Glauber dynamics of the Ising antiferromagnet in a field on the diamond lattice

Every site of the diamond lattice (each site has 4 neighbours) has a spin + or −. A configuration's weight has a factor 1/2 per bond with equal spins and 3 per +. At rate 1 each site is redrawn given the rest. Bound the generator's least nonzero decay rate Δ, for all large periodic systems whose sides are multiples of 6 cells.

All bounds and ranges are rounded outwards (lower limits down, upper ones up).

Dobrushin's bound. A one-site difference between two coupled copies heals at rate 1. It spreads to a neighbour no faster than its influence, the total variation by which it changes that neighbour's law. So Δ ≥ 1 − Σ influence. Throughout, outside neighbours are treated as independent, even if shared or adjacent, which only adds cases. A site's law, as one neighbour (the partner) changes, with one row for each value of its odds:
other neighbours | odds +:− without the partner | P(+) if the partner is +, − | influence
+++ | 3:8 | 3/19, 3/7 | 36/133
++− | 3:2 | 3/7, 3/4 | 9/28
+−− | 6:1 | 3/4, 12/13 | 9/52
−−− | 24:1 | 12/13, 48/49 | 36/637
Here 1 − (4·9/28) is −2/7, so it fails.

Pairs. Minus the generator is a sum H of projectors hₓ = 1 − (conditional average over site x), which commute unless adjacent, so H² ≥ H + Σ{h,h′} over bonds. Also {h,h′} ≥ −c(h + h′), with c the two sites' maximal correlation given the rest. The largest distinct values:
their odds without each other | joint weights | c²
3:2, 3:2 | [[9,12], [12,4]] | 108²/(21·16·21·16) = 81/784
So the largest c equals the largest influence, and this gains nothing on Dobrushin.

Clusters. A semidefinite program shares the products in H² among the bonds and the connected sets of k sites, so that each set's Σb{h,h′} + Σah is ≥ 0 for every boundary. Then Δ ≥ 1 − Σa, summed over the sets that contain a site.
k | shapes | boundary cases | Δ ≥ (each a constant) | Δ ≥ (each a depends on the neighbours) | unknowns in the latter | seconds
2 | 1 | 10 | fails (≈ −0.29) | fails (≈ −0.10) | 8 | 0.01
3 | 1 | 40 | fails (≈ −0.22) | fails (≈ −0.052) | 27 | 0.04
4 | 2 | 128 | fails (≈ −0.19) | fails (≈ −0.034) | 50 | 0.4
5 | 3 | 519 | fails (≈ −0.092) | fails (≈ −0.015) | 105 | 19

Upper bound. Δ ≤ ⟨H²⟩/⟨H⟩ for any test function. Take Σεₓuₓ, with u = 1, −1 on +, − and ε alternating in sign. With dₓ = hₓuₓ, the ratio is 1 + 2Σ_bonds Re(ε*ε′)⟨dd′⟩/Σ_sites |ε|²⟨d²⟩. Each average lies between its extremes over all boundary conditions of a surrounding patch:
patch | ⟨d²⟩ | ⟨dd′⟩ | Δ ≤
8 sites (0.01 s) | 0.278 to 0.818 | 0.057 to 0.235 | 0.722
10 sites (0.01 s) | 0.284 to 0.812 | 0.058 to 0.234 | 0.715
14 sites (0.02 s) | 0.296 to 0.797 | 0.064 to 0.228 | 0.679
20 sites (0.3 s) | 0.316 to 0.777 | 0.071 to 0.213 | 0.635
Per cell, the last is 1 + (−8·0.071)/(2·0.777). So Δ ≤ 0.635, and none of these lower bounds is positive.